Partition function of an Ising antiferromagnet on a Möbius ladder of 6 rungs

Spins σ = ±1 on sites a to l have H = −ΣJσσ′ over 18 bonds.
J = −1: ag, al, bh, cd, ci, de, dj, ef, ek, fg, fl, gh, ij, jk
J = −2: ab, bc, hi, kl
Bound ln Z at kT = 1.

Bounds are rounded outwards (lower ones down, upper ones up), and the gaps between them come from the printed numbers.

As a trial state, keep only the tree ab, ag, bc, bh, de, dj, ek, fg, fl, hi, kl. Correlations multiply along it, with t₁ = tanh(1) = 0.7616 and t₂ = tanh(2) = 0.9640, so the other bonds' J⟨σσ⟩ are: al via gf, t₁³; cd via bagflke, −t₁⁵t₂³; ci via bh, t₁t₂²; ef via kl, t₁²t₂; gh via ab, t₁²t₂; ij via hbagflked, −t₁⁷t₂³; jk via de, t₁³. Gibbs–Bogoliubov adds (2t₁³ + 2t₁²t₂ + t₁t₂² − t₁⁵t₂³ − t₁⁷t₂³)/T to 12 ln 2 + 4 ln cosh(2) + 7 ln cosh(1), so ln Z ≥ 19.001. Retuning the tree's correlations gives 19.589, with de moving most, to −0.36.

If a random tree contains each bond with probability ρ, then H is the mean of tree models with couplings J/ρ, and convexity bounds ln Z from above. With the two trees
ab, ag, al, bc, cd, ci, dj, ef, fg, hi, kl
ab, bc, bh, de, ek, fl, gh, hi, ij, jk, kl
equally likely, ln Z ≤ 12 ln 2 + 11 ln cosh(2) ≤ 22.893. Weighting all spanning trees by Π|J| makes ρ = |J| times the effective resistance: it runs from about 0.49 on bh to about 0.76 on kl. The unrounded values give 22.952.

Any n sites can hold Σρ ≤ n − 1, and within that limit the best ρ evens out |J|/ρ. The densest part is the whole graph, with Σ|J| = 22 for eleven tree bonds. So ln Z ≤ 12 ln 2 + 11 ln cosh(2) ≤ 22.893, whatever the signs.

Splitting Z by the relative signs of some spins merges them into one, which feels the sum of their fields. Each line bounds one branch's ln Z with its own best ρ, after any constant ΣJσσ′/T among the merged spins.
a = f: field −2b − e − 2g − 2l; 11 ln 2 + 10 ln cosh(11/5) ≤ 22.8152
a = −f: field −2b + e; 11 ln 2 + 5 ln cosh(2) + 4 ln cosh(7/4) + ln cosh(1) ≤ 19.0299
a = f = k: field −2b − 2e − 2g − j − 4l; 10 ln 2 + ln cosh(4) + 8 ln cosh(9/4) ≤ 22.782
a = f = −k: field −2b − 2g + j; 10 ln 2 + 5 ln cosh(11/5) + 2 ln cosh(2) + ln cosh(1) ≤ 17.611
a = −f = k: field −2b − j − 2l; 10 ln 2 + 7 ln cosh(2) + 2 ln cosh(1) ≤ 17.075
a = −f = −k: field −2b + 2e + j + 2l; 10 ln 2 + 7 ln cosh(15/7) + ln cosh(2) + ln cosh(1) ≤ 18.934
a = f = k = d: field −2b − c − 3e − 2g − 2j − 4l; 9 ln 2 + ln cosh(4) + ln cosh(3) + 6 ln cosh(5/2) ≤ 22.7363
a = f = k = −d: field −2b + c − e − 2g − 4l; 9 ln 2 + ln cosh(4) + 2 ln cosh(5/2) + 3 ln cosh(7/3) + 2 ln cosh(1) ≤ 18.9889
a = f = −k = d: field −2b − c − e − 2g; 9 ln 2 + 2 ln cosh(5/2) + 3 ln cosh(7/3) + 2 ln cosh(1) ≤ 15.6817
a = f = −k = −d: field −2b + c + e − 2g + 2j; 9 ln 2 + 6 ln cosh(5/2) + ln cosh(1) ≤ 17.5536
a = −f = k = d: field −2b − c − e − 2j − 2l; 9 ln 2 + 2 ln cosh(5/2) + 3 ln cosh(7/3) + ln cosh(2) + 2 ln cosh(1) ≤ 17.0067
a = −f = k = −d: field −2b + c + e − 2l; 9 ln 2 + 2 ln cosh(5/2) + 3 ln cosh(2) + 3 ln cosh(1) ≤ 15.1419
a = −f = −k = d: field −2b − c + e + 2l; 9 ln 2 + 2 ln cosh(5/2) + 3 ln cosh(2) + 3 ln cosh(1) ≤ 15.1419
a = −f = −k = −d: field −2b + c + 3e + 2j + 2l; 9 ln 2 + ln cosh(3) + 2 ln cosh(5/2) + 3 ln cosh(7/3) + ln cosh(2) + ln cosh(1) ≤ 18.8823
The table sums Z over these branches and those of further splits, giving each its own retuned tree for the lower bound. The spins are picked greedily for the upper bound, in an untimed search. Gaps are relative to ln Z − 12 ln 2, which by enumeration is 11.817.
spins merged | ln Z ≥ | ln Z ≤ | gap | time
af | 19.962 | 22.838 | 24% | 0.1 s
afk | 20.044 | 22.812 | 23% | 0.2 s
afkd | 20.108 | 22.791 | 23% | 0.3 s
afkdc | 20.128 | 21.155 | 8.7% | 0.4 s
afkdcj | 20.131 | 20.348 | 1.8% | 0.5 s
afkdcjh | 20.135 | 20.136 | 0.0085% | 0.1 s

Of six rings of 4 bonds, none is frustrated. Enumeration gives the levels −18 (×6), −16 (×14), −14 (×22), −12 (×46), … and ln Z = 20.135. Bethe's choice ρ = 1 gives 19.691, which the bounds already show to be too low. At other temperatures, without branching, ln Z is bounded as follows.
T | tree ≥ | exact | reweighted ≤
4 | 9.05 | 9.27 | 9.64
2 | 11.56 | 12.05 | 13.09
1/2 | 37.40 | 37.83 | 44.70
1/4 | 73.38 | 73.79 | 88.70